Casimir bounds for Ni₉Fe₃ as a ring of 3 linked cubanes

Sites 1, 2, 3, 5, 6, 7, 9, 10, 11 are Ni²⁺ (s = 1); sites 4, 8, 12 are Fe³⁺ (s = 5/2). H = Σ J Sᵢ·Sⱼ over 21 bonds (model values, cm⁻¹):
J = 20 on 1–4, 1–12, 2–4, 3–4, 4–5, 5–8, 6–8, 7–8, 8–9, 9–12, 10–12, 11–12
J = 8 on 1–2, 1–3, 5–6, 5–7, 9–10, 9–11
J = 4 on 2–3, 6–7, 10–11
Bound E₀, the lowest of its 4,251,528 energies, by splitting H into solvable pieces.

Bounds are rounded outwards (lower ones down, upper ones up). Gaps, the slack and its shares come from the printed numbers.

If H is a sum of pieces, E₀ is at least the sum of their lowest eigenvalues. S(A) sums the spins on the sites A, so S(A)² = Σ s(s+1) + 2Σ Sᵢ·Sⱼ. Two such spins of sizes a and b, coupled to c (written a ⊗ b → c), have S(A)·S(B) = [c(c+1) − a(a+1) − b(b+1)]/2. Images are under the 24 symmetries generated by (10 11), (6 7), (2 3) and (1 5 9)(2 6 10)(3 7 11)(4 8 12).

Minimizing each bond, E₀ ≥ −6×8×1×(1 + 1) − 12×20×1×(5/2 + 1) − 3×4×1×(1 + 1) = −960. That would need S₁·S(2,3,4,12) = −2×2 − 2×3.5 = −11, below its minimum −8.

A star is a site with some of its neighbours. A linear program shares the couplings among stars:
  4 S₁·S(2,3,4,12) ≥ −4×1×(7 + 1) = −32; likewise S₅·S(4,6,7,8) and S₉·S(8,10,11,12)
  16 S₄·S(1,2,3,5) ≥ −16×(5/2)×(4 + 1) = −200; likewise S₈·S(5,6,7,9) and S₁₂·S(1,9,10,11)
  2 S₂·S(1,3,4) ≥ −2×1×(9/2 + 1) = −11 [6 images]
  2 S₂·S(1,4) ≥ −2×1×(7/2 + 1) = −9; likewise S₃·S(1,4), S₆·S(5,8), S₇·S(5,8), S₁₀·S(9,12) and S₁₁·S(9,12)
Pairs in several pieces get their full J: 4 + 2×2 = 8 on 1–2; 16 + 4 = 20 on 1–4, 1–12; 2×2 = 4 on 2–3; 16 + 2×2 = 20 on 2–4 (and pairs equivalent by symmetry). So E₀ ≥ −3×32 − 3×200 − 6×11 − 6×9 = −816. No weights do better: ⟨Sᵢ·Sⱼ⟩ = −1.125 on 1–2, 1–3, 5–6, 5–7, 9–10, 9–11; −3.25 on 1–4, 5–8, 9–12; −2.5 on 1–12, 4–5, 8–9; −1 on 2–3, 6–7, 10–11; −3.375 on 2–4, 3–4, 6–8, 7–8, 10–12, 11–12 obeys all such inequalities at this energy. But it makes S(1,2,3,4)² = 14.75 + 2×(−2×1.125 − 3.25 − 1 − 2×3.375) = −11.75, below its minimum 0.75.

Adding triangles and tetrahedra:
  12 S₄·S(1,2,3,5) ≥ −12×(5/2)×(4 + 1) = −150; likewise S₈·S(5,6,7,9) and S₁₂·S(1,9,10,11)
  4 S(1,2,3,4)² ≥ 4×(1/2)×(3/2) = 3; likewise S(5,6,7,8)² and S(9,10,11,12)²
  8 S₁·S₁₂ ≥ −8×1×(5/2 + 1) = −28; likewise S₄·S₅ and S₈·S₉
  −4 S₂·S₃ ≥ −4×1×1 = −4; likewise S₆·S₇ and S₁₀·S₁₁
Pairs in several pieces get their full J: 12 + 8 = 20 on 1–4, 1–12, 2–4; 8 − 4 = 4 on 2–3 (and pairs equivalent by symmetry). Subtract the squares' s(s+1) terms, 12×8.75 + 36×2 = 177. So E₀ ≥ −3×150 + 3×3 − 3×28 − 3×4 − 177 = −714. Bicliques such as S(1,2)·S(3,4) gain nothing.

S(A)², S(B)² and S(A)·S(B) commute, so mixed pieces are solvable too, bonded or not:
  20 S₄·S(1,2,3,5) + 4 S(1,2,3,5)² is least at 5/2 ⊗ 4 → 3/2: 20×(−12.5) + 4×20 = −170 [3 images]
  −8 S₁·S₅ ≥ −8×1×1 = −8; likewise S₁·S₉ and S₅·S₉
  −8 S₁·S₁₀ ≥ −8×1×1 = −8; likewise S₁·S₁₁, S₂·S₅, S₃·S₅, S₆·S₉ and S₇·S₉
  −4 S₂·S₃ ≥ −4×1×1 = −4; likewise S₆·S₇ and S₁₀·S₁₁
Pairs in several pieces get their full J: 8 − 8 = 0 on 1–5, 1–10; 8 − 4 = 4 on 2–3 (and pairs equivalent by symmetry). Subtract the squares' s(s+1) terms, 48×2 = 96. So E₀ ≥ −3×170 − 3×8 − 6×8 − 3×4 − 96 = −690.

Any state's mean energy bounds E₀ from above. A collinear state with 4, 8, 12 down frustrates 1–2, 1–3, 2–3, 5–6, 5–7, 6–7, 9–10, 9–11, 10–11 and gives −12×50 + 3×4 + 6×8 = −540. In a coupled state Sᵢ acts as gᵢS(A) (projection theorem), with g = 1 at first. Joining A to B adds the energy K times the product S(A)·S(B), where K = Σ J gᵢgⱼ over the bonds between them:
  Align S(1,2,3,5) to 4: g = 1/4, inner bonds 2×8×1 + 4×1 = 20.
  Align S(6,7,9) to 3: g = 1/3, inner bonds 4×1 = 4.
  Align S(10,11) to 2: g = 1/2, inner bonds 4×1 = 4.
  S(1,2,3,5) with S₄, 4 ⊗ 5/2 → 3/2: product (3.75 − 20 − 8.75)/2 = −12.5, K = 4×20×(1/4) = 20, energy −250; g scales by (20 − 12.5)/3.75 = 2 and −1.
  S(1…5) with S(6,7,9), 3/2 ⊗ 3 → 9/2: product (24.75 − 3.75 − 12)/2 = 4.5, K = 2×8×(1/3)×(1/2) = 8/3, energy 12; g scales by (3.75 + 4.5)/24.75 = 1/3 and 2/3.
  S(1…7,9) with S₈, 9/2 ⊗ 5/2 → 2: product (6 − 24.75 − 8.75)/2 = −13.75, K = 20×(1/6) + 3×20×(2/9) = 50/3, energy −1375/6; g scales by (24.75 − 13.75)/6 = 11/6 and −5/6.
  S(1…9) with S(10,11), 2 ⊗ 2 → 4: product (20 − 6 − 6)/2 = 4, K = 2×8×(11/27)×(1/2) = 88/27, energy 352/27; g scales by 1/2 and 1/2.
  S(1…11) with S₁₂, 4 ⊗ 5/2 → 3/2: product (3.75 − 20 − 8.75)/2 = −12.5, K = 20×(11/72) + 20×(11/54) + 2×20×(1/4) = 925/54, energy −23125/108.
So E₀ ≤ 20 + 2×4 − 250 + 12 − 1375/6 + 352/27 − 23125/108 = −640.25, with S = 3/2.

method | certified E₀ | relative gap to −667.70
21 bonds | ≥ −960.00 | 44%
+ 90 stars | ≥ −816.00 | 22%
+ 15 triangles and tetrahedra | ≥ −714.00 | 6.9%
+ 9 bicliques | ≥ −714.00 | 6.9%
15 pieces as above | ≥ −690.00 | 3.3%
SDP, ⟨O†O⟩ ≥ 0 for O linear in the spins (13 moments, <0.1 s) | ≥ −884.00 | 32%
SDP, O quadratic (310 moments, 0.4 s) | ≥ −671.00 | 0.49%
collinear | ≤ −540.00 | 19%
coupled | ≤ −640.25 | 4.1%
matrix-product state (80 multiplets kept, S = 3/2, 3 s) | ≤ −667.70 | 0

Uncertified ⟨Sᵢ·Sⱼ⟩, averaged over images, in the matrix-product state (coupled state in brackets): 0.90 (0.85) on 1–2, −2.68 (−2.65) on 1–4, −2.87 (−2.70) on 1–12, 1.00 (1.00) on 2–3, −3.25 (−3.10) on 2–4. The last split's slack, −667.7 + 690 = 22.3, divides among its pieces by how far their means in that state (from unrounded correlations) exceed their minima:
piece | mean | minimum | share with images
20 S₄·S(1,2,3,5) + 4 S(1,2,3,5)² | −164.46 | −170 | 75%
−8 S₁·S₁₀ | −7.52 | −8 | 13%
−8 S₁·S₅ | −7.07 | −8 | 13%
−4 S₂·S₃ | −4 | −4 | 0%
Rounding makes the shares total 101%.